Weighted cluster bounds for the attractive Hubbard model on the chain at n = 1

Spin-½ electrons move on an infinite one-dimensional lattice. The bonds are j–(j+1). Each site has two bonds.

  H = −Σ_bonds t T_ij + Σ_sites (U/2) q_i²,

with T_ij = Σ_σ (c†_iσ c_jσ + h.c.) and q_i = n_i − 1. Here t = 1 and U = −8. There is n = 1 electron per site, and e is the ground-state energy per site. How well do clusters of 2 to 8 sites, and stars, bound e from below?

Bounds are rounded outwards (lower ones down, upper ones up), and levels are rounded down unless marked “about”. Unless stated otherwise, gaps and percentages come from the printed numbers.

Single bonds. Sharing each site's terms equally among its bonds writes H as a sum of two-site operators h.
  1 per cell: h = −T_12 − 2(q_1² + q_2²). Its covalent and even ionic singlets form [[0, −2], [−2, −4]]. With N = 0 to 4 electrons the lowest levels are −4, −3, −2 − 2√2 ≥ −4.8285, −3 and −4.
The minima add, so e ≥ −4.8285.

Stars. Give each site its own terms and half of each of its bonds. Its neighbours then enter through a single orbital 2, with hopping ½√(Σt²).
  Σt² = 2 × 1², so h = −√0.5 T_12 − 4 q_1², with lowest levels −4, −2 − 1.5√2 ≥ −4.1214, −2 − √6 ≥ −4.4495, −2 − 1.5√2 ≥ −4.1214 and −4 for N = 0 to 4.
So e ≥ −4.4495.

Upper bounds come from trial states. Uncorrelated sites, filled at random so as to minimize just the on-site terms, have energy −4. A BCS state (on-site pair amplitudes up to 0.47) gives e ≤ −4.24609. Matrix-product states of bond dimension 16, 40 and 100 give e ≤ −4.32723, −4.32746 and −4.32752. A gap is the distance from a lower bound to −4.32752, relative to the energy −4 + 4.32752 = 0.32752 gained over the uncorrelated sites.

Anderson's clusters. Averaging a ground state over the lattice's symmetries keeps its energy and gives equivalent terms equal means. So if a cluster operator h has the same total coefficient, for each type of term, as one cell of H, then e = ⟨h⟩, which is at least the lowest level λ of h over all sectors of particle number and Sᶻ. Particle–hole symmetry makes a chemical potential unnecessary. A cluster's means refer to the lowest state of h, or to a mixture if there are several. The table gives the lower bound on e when each total is shared equally, and when the shares are optimized.
row | sites | bonds | largest sector | equal weights | optimized | gap | seconds
(a) | 0 1 2 | 2 | 9 | −4.49876 | −4.41422 | 26% | <0.1
(b) | 0 1 2 3 | 3 | 36 | −4.47732 | −4.37608 | 15% | <0.1
(c) | 0 1 2 3 4 | 4 | 100 | −4.41977 | −4.34513 | 5.4% | <0.1
(d) | 0 1 2 3 4 5 | 5 | 400 | −4.41483 | −4.34169 | 4.3% | 0.2
(e) | 0 1 2 3 4 5 6 | 6 | 1225 | −4.39089 | −4.33485 | 2.2% | 0.7
(f) | 0 1 2 3 4 5 6 7 | 7 | 4900 | −4.38902 | −4.33444 | 2.1% | 7
Optimized, (b) with 4 sites beats every equal-weight row.

Number the sites as listed, from 1. Row (a) has bonds 12 23. Its optimized weights round to
  h = −(T_12 + T_23)/2 − 0.59(q_1² + q_3²)/2 − 3.41 q_2².
With 0, 1, 2, … electrons the lowest levels are about −4.00, −3.86, −4.414, −4.20, −4.414, −3.86, −4.00. The proved minimum gives e ≥ −4.41422.

Row (c) has bonds 12 23 34 45. Its optimized weights round to
  h = −0.3(T_12 + T_45)/2 − 0.7(T_23 + T_34)/2 − 0.01(q_1² + q_5²)/2 − 2.34(q_2² + q_4²)/2 − 1.65 q_3².
The levels are about −4.00, −4.02, −4.26, −4.28, −4.345, −4.334, −4.345, −4.28, −4.26, −4.02, −4.00. The proved minimum gives e ≥ −4.34513.

Row (d) has bonds 12 23 34 45 56. Its optimized weights round to
  h = −0.17(T_12 + T_56)/2 − 0.5(T_23 + T_45)/2 − 0.33 T_34 − 1.33(q_2² + q_5²)/2 − 2.67(q_3² + q_4²)/2.
The levels are about −4.00, −4.01, −4.24, −4.25, −4.327, −4.329, −4.342, −4.329, −4.327, −4.25, −4.24, −4.01, −4.00. The proved minimum gives e ≥ −4.34176. A separate certificate, not shown, has less rounded coefficients, and its own minimum over all particle numbers gives −4.34169.

Row (e) has bonds 12 23 34 45 56 67. In its certificate, h is the sum over rows of the coefficient times the average of the operators.
operators | equal share | mean at equal shares (uncertified) | optimized coefficient, rounded
T_ij, total −1:
  T_12, T_67 | 1/3 | 0.87 | −0.13
  T_23, T_56 | 1/3 | 0.60 | −0.36
  T_34, T_45 | 1/3 | 0.72 | −0.51
q_i², total −4:
  q_1², q_7² | 2/7 | 0.94 | 0.01
  q_2², q_6² | 2/7 | 0.90 | −1.03
  q_3², q_5² | 2/7 | 0.91 | −1.85
  q_4² | 1/7 | 0.90 | −1.13
The levels are about −4.00, −4.01, −4.20, −4.22, −4.304, −4.314, −4.335, −4.334, −4.335, −4.314, −4.304, −4.22, −4.20, −4.01, −4.00. The proved minimum gives e ≥ −4.33489. A separate certificate with less rounded coefficients gives −4.33485. Equal weights let ⟨T_12⟩ exceed ⟨T_23⟩ by 0.27, and the optimum brings both to about 0.64.

Reweighting (e) gains 0.05604, or 88% of its gap at equal weights. By the unrounded bounds of separate runs, reweighting only q_i² gives 49% of that gain and only T_ij gives 8%.

The gap 0.00733 of (e) splits among the terms of H by the difference of their uncertified means:
term | coefficient per site | mean in the bound | in the best trial state | part of the gap
T_ij | −1 | 0.63737 | 0.62064 | 0.0167
q_i² | −4 | 0.92437 | 0.92672 | −0.0094

Result: −4.33444 ≤ e ≤ −4.32752, a gap of 2.1%. The lower bound comes from row (f), by a separate certificate that is not shown. The best mean-field energy found, −4.24609, is too high by 0.08143 to 0.08835.